Bound states of a network with five attractive vertices and one lead

The wires are AB, AI, BC, DG, FI, FM, IJ, JK, KL of length 1; AM, CD, DE, EF, EH, HK, LM of length 2. A half-infinite lead starts at M. A continuous ψ has the energy ∫ψ′² + Σαψ(vertex)², with α = −1 at B, C, F, H and I; α = 0 at A, E, G and K; α = 2 at D, J, L and M. Count the levels λ = −κ² below the continuum, and bound them.

Bounds on λ and κ are rounded outwards (lower ones down, upper ones up), and for the supersolution κ coth κℓ is rounded down and κ/sinh κℓ up. Percentages and factors come from the printed bounds, and are rounded up.

For given vertex values, named after the vertices, the least energy is approached with ψ linear on the wires and nearly constant on the leads:

5A²/2 + B² + C²/2 + 4D² + 3E²/2 + 3F²/2 + G² + 2I² + 4J² + 5K²/2 + 7L²/2 + 4M² − 2AB − 2AI − AM − 2BC − CD − DE − 2DG − EF − EH − 2FI − 2FM − HK − 2IJ − 2JK − 2KL − LM
= (G − D)² + (B − A − C)² − (1/2)(C + 2A + D)² + (7/2)(D + 2A/7 − E/7)² + 4(J − I/4 − K/4)² + (7/2)(L − 2K/7 − M/7)² + (45/14)(A + 2E/45 − 14I/45 − 7M/45)² + (3/2)(F − E/3 − 2I/3 − 2M/3)² + (113/90)(E − 45H/113 − 26I/113 − 28M/113)² − (45/226)(H + 26I/45 + 113K/45 + 28M/45)² + (139/180)(I + 7K/139 − 148M/139)² + (3131/973)(K + 204M/3131)² + (21557/9393)M².

With two negative squares, there are exactly two negative levels.

Cutting every wire at its midpoint lowers all levels, and forcing ψ = 0 at a vertex's neighbours raises the lowest. Either way, each attractive vertex is left at the centre of a star, whose κ solves one equation.

vertex | cut star | pinned star
B | κ[2 tanh(κ/2)] = 1, κ ≤ 1.044 | unbound: Σ1/ℓ = 2 ≥ 1
C | κ[tanh(κ/2) + tanh(κ)] = 1, κ ≤ 0.888 | unbound: Σ1/ℓ = 3/2 ≥ 1
F | κ[2 tanh(κ/2) + tanh(κ)] = 1, κ ≤ 0.745 | unbound: Σ1/ℓ = 5/2 ≥ 1
H | κ[2 tanh(κ)] = 1, κ ≤ 0.772 | unbound: Σ1/ℓ = 1 ≥ 1
I | κ[3 tanh(κ/2)] = 1, κ ≤ 0.84 | unbound: Σ1/ℓ = 3 ≥ 1

So λ₁ ≥ −1.09. No pinned star binds, though the network does.

For given vertex values, the least energy plus κ²∫ψ² is a quadratic form. Its matrix Q has the diagonal α + κ×(leads) + Σκ coth κℓ and the off-diagonals −κ/sinh κℓ. At κ = 0.69, (κ coth κℓ, κ/sinh κℓ) is (1.153, 0.925) for ℓ = 1; (0.783, 0.371) for ℓ = 2. Rounded down and applied to (19, 51, 53, 6, 3, 7, 5, 4, 11, 3, 2, 1, 3), Q gives

A: 3.089×19 − 0.925×(51 + 11) − 0.371×3 = 0.228
B: 1.306×51 − 0.925×(19 + 53) = 0.006
C: 0.936×53 − 0.925×51 − 0.371×6 = 0.207
D: 4.719×6 − 0.371×(53 + 3) − 0.925×5 = 2.913
E: 2.349×3 − 0.371×(6 + 7 + 4) = 0.74
F: 2.089×7 − 0.371×3 − 0.925×(11 + 3) = 0.56
G: 1.153×5 − 0.925×6 = 0.215
H: 0.566×4 − 0.371×(3 + 2) = 0.409
I: 2.459×11 − 0.925×(19 + 7 + 3) = 0.224
J: 4.306×3 − 0.925×(11 + 2) = 0.893
K: 3.089×2 − 0.371×4 − 0.925×(3 + 1) = 0.994
L: 3.936×1 − 0.925×2 − 0.371×3 = 0.973
M: 5.409×3 − 0.371×(19 + 1) − 0.925×7 = 2.332

Such a positive vector with no negative row (a supersolution) makes Q positive semidefinite, so λ₁ ≥ −0.4761. In general Q has one negative pivot for each level below −κ². Take the pivots from A to M.

At κ = 0.683 they are 3.08, 1.02, 0.090, 3.17, 2.29, 2.02, 0.875, 0.493, 0.481, 2.52, 2.39, 3.57, 0.228, and at 0.682 the negative one is M's −1.6, so −0.4665 ≤ λ₁ ≤ −0.4651.
At κ = 0.419 they are 2.73, 0.770, −0.556, 4.64, 1.79, 1.62, 0.849, 0.105, 1.38, 3.43, 0.406, 1.35, 0.602, and at 0.418 the negative ones are C's −0.56 and M's −0.26, so −0.17557 ≤ λ₂ ≤ −0.17472.

Against those upper bounds, κ² of the deepest cut stars overstates the binding energies by at most a factor of 2.4 and a factor of 4.6, and the supersolution, with κ set just above the numerical ground state's, overstates the first by at most 2.4%.